⁶¹Zn in the p3/2–f5/2–p1/2–g9/2 shell model with a Gaussian force, spin 11/2

⁶¹Zn is modelled as two protons and three neutrons outside an inert ⁵⁶Ni core, in the finite basis of the orbits 1p3/2, 0f5/2, 1p1/2 and 0g9/2 at ε = 0, 0.8, 1.1 and 3.5 MeV. They interact only through the force v exp(−r₁₂²/b²), for oscillator orbitals of length b, with v = −36, −24, −6 and 15 MeV in triplet-even, singlet-even, triplet-odd and singlet-odd states. Bound E, the lowest of the 3,558 levels with spin I = 11/2 and either parity.

Bounds are rounded outwards (lower ones down, upper ones up). Gaps come from the printed numbers, and each set of other percentages is rounded to sum to 100%, counting any unlisted rest.

Some diagonal elements of the interaction V, in MeV:
p3/2–p3/2, J = 0…3: −1.55, −1.09, −0.61, −2.10
p3/2–f5/2, J = 1…4: −2.56, −1.27, −0.86, −1.02 (T = 0) and −0.30, −0.35, −0.23, −0.78 (T = 1)
f5/2–f5/2, J = 0…5: −1.44, −0.94, −0.64, −0.80, −0.32, −1.99
Between J = 0 pairs in p3/2, f5/2, p1/2, g9/2, V ≈ [−1.55, −0.44, −0.94, −0.57; −0.44, −1.44, −0.35, −0.92; −0.94, −0.35, −0.88, −0.36; −0.57, −0.92, −0.36, −1.52].

Average over all determinants of protons (p3/2)², neutrons (p3/2)³. Pair counts times means of the unrounded V, isospin 0 then 1, are 3.75·(−1.7990) + 6.25·(−0.7676) for p3/2–p3/2. With Σε = 0, this centroid, taken without regard to spin, is −11.54.

H is the sum over 10 pairs of V + (ε₁ + ε₂)/4, whose lowest eigenvalues, with their (J, T), are at least −3.587 (1⁺, 0), −3.028 (1⁺, 0), −2.660 (0⁺, 1) and −2.245 (3⁺, 0). So E ≥ 10·(−3.587) ≥ −35.87. By Sasaki's bound one pair state holds at most (5 − 1)/2 = 2 pairs, so filling the multiplets gives E ≥ 6·(−3.587) + 4·(−3.028) ≥ −33.64.

Minimizing ⟨H⟩ over two-body density matrices that obey necessary conditions gives a lower bound. Coupled to good angular momentum, the matrix has 133 entries, with ⟨I²⟩ = 143/4 (which fixes the spin only on average) and ⟨T²⟩ ≥ 3/4. D, Q and G require ⟨O†O⟩ ≥ 0 for O = aa, a†a† and a†a, and T1 and T2 require ⟨O†O + OO†⟩ ≥ 0 for a†a†a† and a†a†a, in blocks labelled by the rank, parity and isospin of O. Where a row's optimum clearly violates a block not yet imposed, one is named.
conditions | blocks, largest size | E ≥ | gap | violated eigenvalue | time
D | 26, 6 | −24.22 | 294% | G(1⁺, 0): −0.82 | 50 ms
DQ | 52, 6 | −24.22 | 294% | G(1⁺, 0): −0.82 | 0.1 s
DG | 58, 9 | −18.02 | 139% | T2(3/2⁻, 1/2): −0.092 | 0.1 s
DQG | 84, 9 | −18.02 | 139% | T2(3/2⁻, 1/2): −0.092 | 0.2 s
+T1 | 130, 34 | −18.02 | 139% | T2(3/2⁻, 1/2): −0.092 | 0.9 s
+T2 | 181, 102 | −16.65 | 105% | – | 9 s
From above, diagonalization in the better parity sector (7,687 states, 0.7 s) gives −12.47. So −16.65 ≤ E ≤ −12.47 MeV, with the lower bound from the +T2 row, whose own certificate isn't printed. Gaps to that upper bound are shares of 3.99 MeV, the depth of V's lowest eigenvalue.

In the trial state, the DQG certificate's squares make up its gap of 5.55 MeV (G 80%, D 20%). Of its 32 G blocks, these matter most. Listed, from unrounded values, are the lowest eigenvalue at the DQ optimum, the MeV lost if the block is dropped, its squares' value in the trial state, and the main transitions in its leading square.
block | eigenvalue | loss | value | transitions
(1⁺, 0) | −0.82 | 1.2 | 1.69 | 37% g9/2→g9/2, 28% f5/2→f5/2, 25% f5/2→p3/2
(1⁺, 1) | −0.23 | 0.24 | 1.12 | 26% p3/2→p3/2, 24% p1/2→p3/2, 20% f5/2→f5/2
(2⁺, 0) | −0.51 | 0.10 | 0.75 | 52% f5/2→p1/2, 26% f5/2→p3/2, 17% p1/2→f5/2
(0⁺, 1) | −0.11 | 0.050 | 0.11 | 88% g9/2→g9/2, 12% f5/2→f5/2
(2⁻, 1) | 0.01 | 0.020 | 0.21 | 89% g9/2→f5/2, 11% f5/2→g9/2
(2⁺, 1) | −0.08 | 0.014 | 0.25 | 34% f5/2→p1/2, 28% p1/2→p3/2, 17% f5/2→p3/2
(2⁻, 0) | 0.002 | 0.014 | 0.02 | 98% g9/2→f5/2
(3⁺, 0) | −0.48 | 0.011 | 0.21 | 35% g9/2→g9/2, 30% f5/2→f5/2, 28% f5/2→p3/2

The orbits' occupations (uncertified), and the number of pairs in the fullest J = 0 isotriplet:
optimum | p3/2 | f5/2 | p1/2 | g9/2 | pairs
DQ | 2.42 | 0.55 | 1.03 | 1.00 | 6.00
DQG | 2.58 | 0.93 | 1.02 | 0.47 | 1.40
+T1 | 2.58 | 0.93 | 1.02 | 0.47 | 1.40
+T2 | 2.97 | 0.69 | 0.92 | 0.42 | 1.56
diagonalization | 2.37 | 1.83 | 0.77 | 0.03 | 0.44

With ⟨H⟩ ≤ −12.47 added, the last rung proves that the lowest state has, on average, 0.47 to 4.67 nucleons in p3/2, 0.00 to 3.49 in f5/2, 0.00 to 2.95 in p1/2 and 0.00 to 1.75 in g9/2. So p3/2 holds at least 0.33 fewer than the 5 of simple filling.